A Delsarte–Yudin test of a Reed–Solomon code of length 2 and dimension 2 over GF(5) as a ground state of 1/r⁴ on S⁷

N = 25 classical particles lie on the unit sphere in ℝ⁸, and r is the chord between two. The energy E sums 1/r⁴ over all 300 pairs, and E₀ is its minimum. The candidate is the values of all polynomials of degree below 2 over GF(5) at 2 fixed points, with each symbol replaced by a vertex of a regular simplex in ℝ⁴ centred at 0 and the whole vector normalized.

Bounds are rounded outwards (lower ones down, upper ones up). Unlike other decimals, differences from a bound (also as percentages) use its printed value, and shares of the slack are rounded so that they add up.

Words that differ in w places have the inner product 1 − (5/8)w. Any 2 symbols determine a word, so inclusion–exclusion counts its partners as 8 at w = 1, 16 at w = 2.

With t = x·y = 1 − r²/2, a pair has f(t) = 1/(2 − 2t)². The zonal polynomials of S⁷ are P₁ = t, P₂ = (8t² − 1)/7, P₃ = (10t³ − 3t)/7, P₄ = (40t⁴ − 20t² + 1)/21, … Decimals are calculated from unrounded values, and then rounded.
t | partners n | f | P₂ | P₃ | P₄
−1/4 | 16 | 4/25 | −1/14 | 19/224 | −1/224
3/8 | 8 | 16/25 | 1/56 | −153/1792 | −523/10752
So E/N = ½ Σ n f = 96/25. The candidate's structure factors S_k = 1 + Σ n P_k are S₁ = 0, S₂ = 0, S₃ = 375/224, S₄ = 725/1344, so it's a 2-design. Any configuration's S_k are sums of squares, and for h = Σ c_k P_k,
2E/N = 25c₀ − h(1) + Σ n (f − h) + Σ_(k≥1) c_k S_k.
A bound needs h ≤ f and c₁, c₂, … ≥ 0.

Interpolating f at its own −1/4, −1/4, 3/8, 3/8 gives Newton coefficients 4/25, 32/125, 512/625, 6144/3125, and h = 1132/3125 + (15776/15625) P₁ + (2912/3125) P₂ + (21504/15625) P₃. It proves E₀/N ≥ 2.688, and misses the candidate by (c₃S₃)/2 ≈ 1.15.

In an ideal 3-design, the 24 partners would have Σt = −1, Σt² = 17/8, Σt³ = −1. Gauss quadrature puts them at the roots of 128t² + 56t − 9, with weights 5.82, 18.18. The divided differences of f at −9/16, −9/16, 1/8, 1/8 are
order 0: 64/625, 64/625, 16/49, 16/49
order 1: 2048/15625, 9984/30625, 256/343
order 2: 217088/765625, 131072/214375
order 3: 0.4769
Newton's products expand as
t + 9/16 = 9/16 + P₁
(t + 9/16)² = 113/256 + (9/8) P₁ + (7/8) P₂
(t + 9/16)²(t − 1/8) = 175/2048 + (609/1280) P₁ + (7/8) P₂ + (7/10) P₃
So h = 261872/765625 + 0.67696 P₁ + (101888/153125) P₂ + 0.33383 P₃. The slack f − h = (4096/5359375)(t + 9/16)²(t − 1/8)²(799 − 624t)/(1 − t)² is nonnegative on [−1, 1). Hence E₀/N ≥ (25c₀ − h(1))/2 = (25 × 261872/765625 − 61808/30625)/2, and
3.266 ≤ E₀/N ≤ 3.840.

These bounds differ by 0.574, which is 27% of the 2.16 saved over random positions. Of the slack, 9.0% comes from t = −1/4, 42.3% from t = 3/8 and 48.7% from S₃. The candidate is not a ground state: numerical descent reaches a verified E/N ≤ 3.313, which is below the candidate's E/N by 0.527, or 92% of the gap. So 3.266 ≤ E₀/N ≤ 3.313.

Lower degrees give 2.7 (degree 1, contacts at −0.042) and 3.09 (degree 2, contacts at −1, 0.049).